Ground state of 3 logarithmic charges on the interval (−1, 2) beside 3 fixed charges

3 classical unit charges move on the interval (−1, 2), with the pair energy −ln|x − x′|. Each also has the energy U(x) = −(3/2) ln|x + 1| − 5 ln|x| − 2 ln|x − 2|, from a charge 3/2 fixed at −1, a charge 5 fixed at 0 and a charge 2 fixed at 2. Find the lowest energy E₀, and how many charges lie on each side of 0.

Bounds, including the cost of any other n, are rounded outwards (lower ones down, upper ones up). Gaps come from the printed bounds.

With the order fixed, and the number n of charges left of 0, every term is convex, so the energy lies above its tangent plane and a stationary point is that sector's minimum. Following Stieltjes, let y = Π(x − x_i). The force on x_i from the other mobile charges is y″/(2y′), and must equal U′ = −(3/2)/(x + 1) − 5/x − 2/(x − 2). So (x³ − x² − 2x)y″ + (17x² − 12x − 20)y′ vanishes at all 3 zeros of y, and is a multiple of y. The leading power fixes the factor as 57x + λ, with λ still free.

Moving 57xy to the left leaves a tridiagonal eigenvalue problem for λ:
1 ↦ −57x
x ↦ −40x² − 12x − 20
x² ↦ −21x³ − 26x² − 44x
x³ ↦ −42x³ − 72x²
The leading minors of λ minus this matrix, by the three-term recursion, are
λ
λ² + 12λ − 1140
λ³ + 38λ² − 2588λ − 29640
λ⁴ + 80λ³ − 2504λ² − 156480λ + 478800

The last has 4 real roots. Each gives a y with a different n, as isolating its zeros in interval arithmetic shows, so every sector is covered. Σx and E use the unrounded zeros.
λ | Σx | zeros | n | E, at least
−87.457 | −2.165 | −0.901, −0.741, −0.523 | 3 | 10.1976
−40.985 | 0.048 | −0.869, −0.651, 1.568 | 2 | 1.2687
2.935 | 2.14 | −0.807, 1.264, 1.683 | 1 | −2.864555
45.507 | 4.167 | 1.002, 1.42, 1.745 | 0 | −2.3089
Each sector attains its E, so −2.864555 ≤ E₀ ≤ −2.864554, with n = 1. Any other n costs at least 0.55 more. For n = 1, y ≈ x³ − 2.140x² − 0.2521x + 1.718.

Cluster bounds, for comparison. Averaging over all subsets of m charges, E is 6/(m(m − 1)) times the mean energy of a subset in the weaker field tU, with t = (m − 1)/2. The same equation gives a subset's minimum. The last column is the gap per pair, relative to the unit coupling.
m | t | best positions | minimum | factor | lower bound | gap
2 | 1/2 | −0.807, 1.567 | −1.11976 | 3 | −3.360 | 17%